A waveguide of width 2 with five bulges

x | 0 | 6 | 10 | 11 | 13 | 16 | 18 | 20 | 23 | 25 | 27 | 28 | 29
ceiling | 2 | 3 | 1 | 1 | 1 | 3 | 1 | 2 | 0 | 3 | 4 | 5 | 4
floor | 0 | −1 | −1 | −2 | −1 | 0 | −1 | −1 | −1 | 0 | 0 | 1 | 2

Two hard walls run straight between these heights, and level beyond them. Bound the eigenvalues λₙ of −∇² below the continuum.

Bounds are rounded outwards (lower ones down, upper ones up), and all levels with the potential V are rounded down. Gaps and percentages come from the printed numbers.

The continuum's edge is π²/4 = 2.467401. A cross-section of width w costs at least V = π²/w², so the lowest level of −f″ + Vf is a lower bound. Trial states f(x) times the local transverse ground state instead see W = V + (π²(a² + ab + b²)/3 + (a − b)²/4)/w², where a and b are the floor's and ceiling's slopes. So every level of −f″ + Wf is an upper bound (Born–Huang).

x | w | a, b | Ww²
0 to 6 | 2 to 4 | −1/6, 1/6 | 109π²/108 + 1/36 = 9.989
6 to 10 | 4 to 2 | 0, −1/2 | 13π²/12 + 1/16 = 10.75
10 to 11 | 2 to 3 | −1, 0 | 4π²/3 + 1/4 = 13.41
11 to 13 | 3 to 2 | 1/2, 0 | 13π²/12 + 1/16 = 10.75
13 to 16 | 2 to 3 | 1/3, 2/3 | 34π²/27 + 1/36 = 12.46
16 to 18 | 3 to 2 | −1/2, −1 | 19π²/12 + 1/16 = 15.69
18 to 20 | 2 to 3 | 0, 1/2 | 13π²/12 + 1/16 = 10.75
20 to 23 | 3 to 1 | 0, −2/3 | 31π²/27 + 1/9 = 11.44
23 to 25 | 1 to 3 | 1/2, 3/2 | 25π²/12 + 1/4 = 20.81
25 to 27 | 3 to 4 | 0, 1/2 | 13π²/12 + 1/16 = 10.75
27 to 28 | 4 | 1, 1 | 2π² = 19.74
28 to 29 | 4 to 2 | 1, −1 | 4π²/3 + 1 = 14.16

At the energy edge − κ², the solution that decays on the left starts with f′/f = κ. By Sturm, a level lies lower exactly if f has a node or ends with f′/f < −κ. In unit steps, integrate with each step's least V at κ = 1.3, and with its largest W at κ = 1.1. The integration carries unrounded values.

to x | w there | least V | f′/f | largest W | f′/f
1 | 7/3 | 1.813 | 1.050 | 2.497 | 1.112
2 | 8/3 | 1.388 | 0.831 | 1.835 | 0.825
3 | 3 | 1.097 | 0.639 | 1.405 | 0.540
4 | 10/3 | 0.888 | 0.462 | 1.110 | 0.246
5 | 11/3 | 0.734 | 0.284 | 0.899 | −0.127
6 | 4 | 0.617 | 0.088 | 0.743 | −0.891
7 | 7/2 | 0.617 | −0.075 | 0.878 | node
8 | 3 | 0.806 | −0.050 | 1.195 | –
9 | 5/2 | 1.097 | 0.250 | 1.721 | –
10 | 2 | 1.579 | 0.742 | 2.689 | –
11 | 3 | 1.097 | 0.617 | 3.352 | –
12 | 5/2 | 1.097 | 0.581 | 1.721 | –
13 | 2 | 1.579 | 0.834 | 2.689 | –
14 | 7/3 | 1.813 | 0.992 | 3.114 | –
15 | 8/3 | 1.388 | 0.821 | 2.288 | –
16 | 3 | 1.097 | 0.637 | 1.752 | –
17 | 5/2 | 1.097 | 0.587 | 2.510 | –
18 | 2 | 1.579 | 0.835 | 3.922 | –
19 | 5/2 | 1.579 | 0.885 | 2.689 | –
20 | 3 | 1.097 | 0.652 | 1.721 | –
21 | 7/3 | 1.097 | 0.592 | 2.102 | –
22 | 5/3 | 1.813 | 0.950 | 4.119 | –
23 | 1 | 3.553 | 1.634 | 11.443 | –
24 | 2 | 2.467 | 1.322 | 20.812 | –
25 | 3 | 1.097 | 0.733 | 5.203 | –
26 | 7/2 | 0.806 | 0.441 | 1.195 | –
27 | 4 | 0.617 | 0.185 | 0.878 | –
28 | 4 | 0.617 | 0.013 | 1.234 | –
29 | 2 | 0.617 | −0.155 | 3.540 | –

The first ends above −1.3 with no node, so no level is below 0.7774. The second has a node, so λ₁ ≤ 1.258. These and finer steps give these levels, where with V only the first is a bound:

step | levels with V | with W
1 | 0.8541, 0.9248, 1.284, 1.382, 1.510, 1.639, 1.677, 1.859, 2.182, 2.3769 | 1.084, 1.621, 1.669, 2.220, 2.45984
1/4 | 0.9131, 1.007, 1.405, 1.547, 1.718, 1.811, 1.879, 1.990, 2.3880 | 0.9943, 1.410, 1.538, 2.033, 2.120, 2.204, 2.351
1/32 | 0.9329, 1.039, 1.440, 1.600, 1.790, 1.874, 1.955, 2.037, 2.4373 | 0.9723, 1.367, 1.503, 1.972, 2.034, 2.128, 2.273, 2.4012

Cutting off a lead 1.5 widths down with a Robin wall of coefficient κ leaves a tail that costs at least its threshold minus κ². So λₙ is at least the smaller of that and the cut region's n-th level, which finite elements bound by Lehmann–Goerisch. The same functions, with tails that decay at the rate κ, give upper bounds. Binding is the edge minus the upper bound.

n | κ | lower | upper | binding/edge | gap/binding
1 | 1.226 | 0.963211 | 0.963212 | 61.0% | 6.6×10⁻⁵%
2 | 1.087 | 1.28396 | 1.28398 | 48.0% | 0.0017%
3 | 0.9903 | 1.48645 | 1.48646 | 39.8% | 0.0010%
4 | 0.7538 | 1.89895 | 1.89897 | 23.0% | 0.0035%
5 | 0.7295 | 1.93497 | 1.93498 | 21.6% | 0.0019%
6 | 0.6624 | 2.02852 | 2.02854 | 17.8% | 0.0046%
7 | 0.5785 | 2.13261 | 2.13263 | 13.6% | 0.0060%
8 | 0.5734 | 2.13849 | 2.13852 | 13.3% | 0.0091%

Neumann cuts at x = 0 and 29 leave level 9 at or above 2.475, so exactly eight levels lie below the edge. Of the binding energies of the first eight, in steps of 1/32, V gives 102%, 121%, 105%, 153%, 127%, 135%, 153% and 131%, and W gives 99%, 93%, 98%, 87%, 81%, 77%, 58% and 20%. The stepped V also has one spurious level.